Ring puckering of 1-fluorocyclopentene

Let x measure the puckering of the five-membered ring in 1-fluorocyclopentene (SMILES FC1=CCCC1), as mass-weighted distance from planarity along a relaxed path, in units of 1.7 √u Å. In cm⁻¹, on the whole line,

H = −5.83 d²/dx² + V, V = −674.3x² + 444.6x⁴.

V was fitted to MP2/def2-TZVP energies for |x| ≤ 1.0 (rms error 0.8 cm⁻¹); the rounded numbers define H. Bound the lowest even and odd levels, E₀ and E₁, and their difference δ. All claims are about this model, not about experiment.

Bounds, including derived ones and any figure marked "at most", are rounded outwards (lower ones down, upper ones up). Widths, ratios and the percentage come from the printed numbers.

V has minima of −255.67 at x = ±0.871, with harmonic quantum 177.3. A tangent to V as a function of x² is an oscillator that lies under it:

V ≈ −257.48 + 2.3812x² + 444.6(x² − 0.761)².

Dropping the last term gives E₀ ≥ −253.8, from −257.48 + √(5.83·2.3812). That falls short of the best upper bound below by 98% of the zero-point energy, 84.06. The tangent at x² = 0.782 gives E₁ ≥ −238.7, from −271.88 + 3√(5.83·21.0544).

Bazley and Fox keep part of what was dropped: R² ≥ RPR for any projector P. For that take

V = −1000.35 + 659.5x² + 444.6(x² − 1.5)².

Its oscillator has states |n⟩ at −1000.35 + 62.0071(2n + 1), and R = x² − 1.5 has ⟨n|R|n⟩ = 0.04701(2n + 1) − 1.5 and ⟨n + 2|R|n⟩ = 0.04701√((n + 1)(n + 2)). The rest of V is 444.6R². With P on the first N states of a given parity, only finitely many levels move. For N = 1, R|0⟩ = −1.453|0⟩ + 0.06648|2⟩, so the even block is

[0.29, −42.95; −42.95, −688.35],

with lowest eigenvalue at least −691.1; the first unmoved even level is −442.3. The smaller of the two bounds E₀, and is still below the tangent bound. Upper ends in the table are Ritz values in the same N + 1 states.

N | E₀ | E₁ | δ | width/final δ | time
1 | [−692, −63] | [−569, −91] | [−506, 601] | 2100 | 7 ms
2 | [−449, −128] | [−333, −149] | [−205, 300] | 950 | 8 ms
4 | [−174.3, −171.4] | [−174.2, −170.8] | [−2.8, 3.5] | 12 | 8 ms
6 | [−171.649, −171.600] | [−171.104, −171.069] | [0.496, 0.580] | 0.16 | 10 ms
8 | [−171.6076, −171.6063] | [−171.07395, −171.07302] | [0.5323, 0.5346] | 0.0043 | 10 ms
10 | [−171.606466, −171.606441] | [−171.073206, −171.073164] | [0.533235, 0.533302] | 0.00013 | 10 ms
12 | [−171.6064467, −171.6064451] | [−171.0731730, −171.0731712] | [0.5332721, 0.5332755] | 6.4×10⁻⁶ | 10 ms

The two brackets separate at N = 6. At N = 4 the lower bound on E₀ is off by at most 2.7 and the upper one by at most 0.21. The last row also gives E₂ in [−35.301970, −35.301964] and E₃ in [−16.216560, −16.216544]. Since E₀ < V(0) = 0, the ground state of 1-fluorocyclopentene dips at planarity; the higher eigenvalues of the last row's matrices show that exactly 4 levels lie below the barrier. The splitting is 15.987 to 15.988 GHz. E₃ − E₂ is 36 times δ. The semiclassical estimate 177.3·exp(−4.537)/√(eπ) = 0.650, with the barrier integral at the harmonic level, is 1.22 times δ.

With the same V and other masses, and R chosen afresh for each:

change | kinetic coefficient | N | E₀ | δ | lower end/0.5332721
D for H throughout | 3.7 | 12 | [−187.738, −187.737] | [0.069390, 0.069396] | 0.130
T for H throughout | 2.72 | 14 | [−197.045, −197.044] | [0.013152, 0.013154] | 0.0247

Gaps and ratios use the printed bounds unless stated. Intermediate decimals and uncertified values are each rounded from full precision. The final bounds are the row N = 12, and the worked block is the row N = 1.